Proving the ground-state spin of the complete graph on 7 sites as a site energy varies

The seven sites have one orbital each, and the 21 bonds are 1–2–…–7, 1–3, 1–4, 1–5, 1–6, 1–7, 2–4, 2–5, 2–6, 2–7, 3–5, 3–6, 3–7, 4–6, 4–7 and 5–7. The Hamiltonian is H = −Σ tᵢⱼhᵢⱼ + U Σ nᵢ↑nᵢ↓, where hᵢⱼ = Σσ (c†ᵢσ cⱼσ + h.c.) hops along a bond. The hopping tᵢⱼ is −2 on 2–3, 2–4, 2–5, 2–6 and 2–7, and −1 on the other bonds, with U = 6.

Let H(λ) be this Hamiltonian with the energy of site 1 lowered by λ. E(S) is the finite model's lowest energy with six electrons and total spin S. Which spin is lowest at each point of 3 ≤ λ ≤ 6?

Lower bounds are rounded down, intervals where the spin is proved are rounded inwards, and those that contain a crossing outwards. Percentages come from the printed intervals.

Values on a grid prove nothing in between, but each E is a minimum of functions linear in λ, and so is concave. It therefore lies above the chord through any two lower bounds, between their points, and below the straight line ⟨H(λ)⟩ of any one trial state, whose slope is that state's occupation of the shifted sites, with a minus sign. The lower bounds below come from verified Cholesky factorizations (the numbers of multiplets are 588 for S = 1, 140 for S = 2 and seven for S = 3; 0.9 s in all), and the lines from the lowest state at each point, rounded upwards.

λ | E(1) ≥ | line above E(1) | E(2) ≥ | line above E(2) | E(3) ≥ | line above E(3) | other spins ≥
3 | −10.2041 | −7.1944 − 1.0032λ | −10.3194 | −7.3792 − 0.98λ | −10.4598 | −7.6125 − 0.949λ | −10.1210
5 | −12.3354 | −6.4393 − 1.1791λ | −12.3645 | −6.7643 − 1.12λ | −12.3730 | −7.5575 − 0.963λ | −12.2557
5.4 | −12.8250 | −5.9455 − 1.2739λ | −12.8299 | −6.2673 − 1.2152λ | −12.7586 | −7.5465 − 0.9651λ | −12.7362
5.5 | −12.9538 | −5.7906 − 1.3023λ | −12.9530 | −6.0943 − 1.247λ | −12.8552 | −7.5438 − 0.9656λ | −12.8618
5.6 | −13.0855 | −5.624 − 1.3323λ | −13.0795 | −5.9 − 1.282λ | −12.9518 | −7.541 − 0.9661λ | −12.9899
5.795 | −13.3513 | −5.2711 − 1.3943λ | −13.3367 | −5.4653 − 1.3582λ | −13.1403 | −7.5357 − 0.9671λ | −13.2474
6 | −13.6440 | −4.8752 − 1.4614λ | −13.6240 | −4.9535 − 1.445λ | −13.3386 | −7.5302 − 0.968λ | −13.5300

The lines above E(3) from λ = 3 and 5 meet at λ ≈ 3.9286, at a height of −11.3407. The nearest rival chord, under E(2), is at −11.2689 there and clears both ends too, so S = 3 on that whole interval. Between λ = 5 and 5.4, the chord under E(2) minus the line −7.5575 − 0.963λ above E(3) goes from 0.0080 to −0.0722, which gives S = 3 from 5 up to 5.039. Between λ = 5.4 and 5, the chord under E(3) minus the line −6.2673 − 1.2152λ above E(2) goes from 0.07078 to −0.0297, which gives S = 2 from 5.4 down to 5.119. Between λ = 5.6 and 5.5, the chord under E(2) minus the line −5.624 − 1.3323λ above E(1) goes from 0.00538 to −0.00135, which gives S = 1 from 5.6 down to 5.521. The points were chosen one at a time, each near the middle of a stretch that was still open, skipping any where the two lowest E(S) nearly tie numerically at both ends. Using every interval's chords and the lines from its two ends, they decide this much:

point added | proved | share of the range left open
3 and 6 | S = 3 on (3, 3.91); S = 1 on (5.95, 6) | 68%
5 | S = 3 on (3, 5.02); S = 2 on (5.06, 5.15); S = 1 on (5.91, 6) | 27%
5.5 | S = 3 on (3, 5.037); S = 2 on (5.056, 5.247); S = 1 on (5.499, 5.506) and (5.836, 6) | 20%
5.6 | S = 3 on (3, 5.037); S = 2 on (5.056, 5.247); S = 1 on (5.499, 5.785) and (5.805, 6) | 9.7%
5.4 | S = 3 on (3, 5.039); S = 2 on (5.056, 5.475); S = 1 on (5.497, 5.785) and (5.805, 6) | 2.0%
5.795 | S = 3 on (3, 5.039); S = 2 on (5.056, 5.475); S = 1 on (5.497, 6) | 1.3%

The septet and the quintet cross somewhere in 5.039 ≤ λ ≤ 5.056. At λ = 5 their lines' slopes are −0.963 and −1.12, so raising λ favours the quintet. The quintet and the triplet cross somewhere in 5.475 ≤ λ ≤ 5.497. At λ = 5.5 their lines' slopes are −1.247 and −1.3023, so raising λ favours the triplet.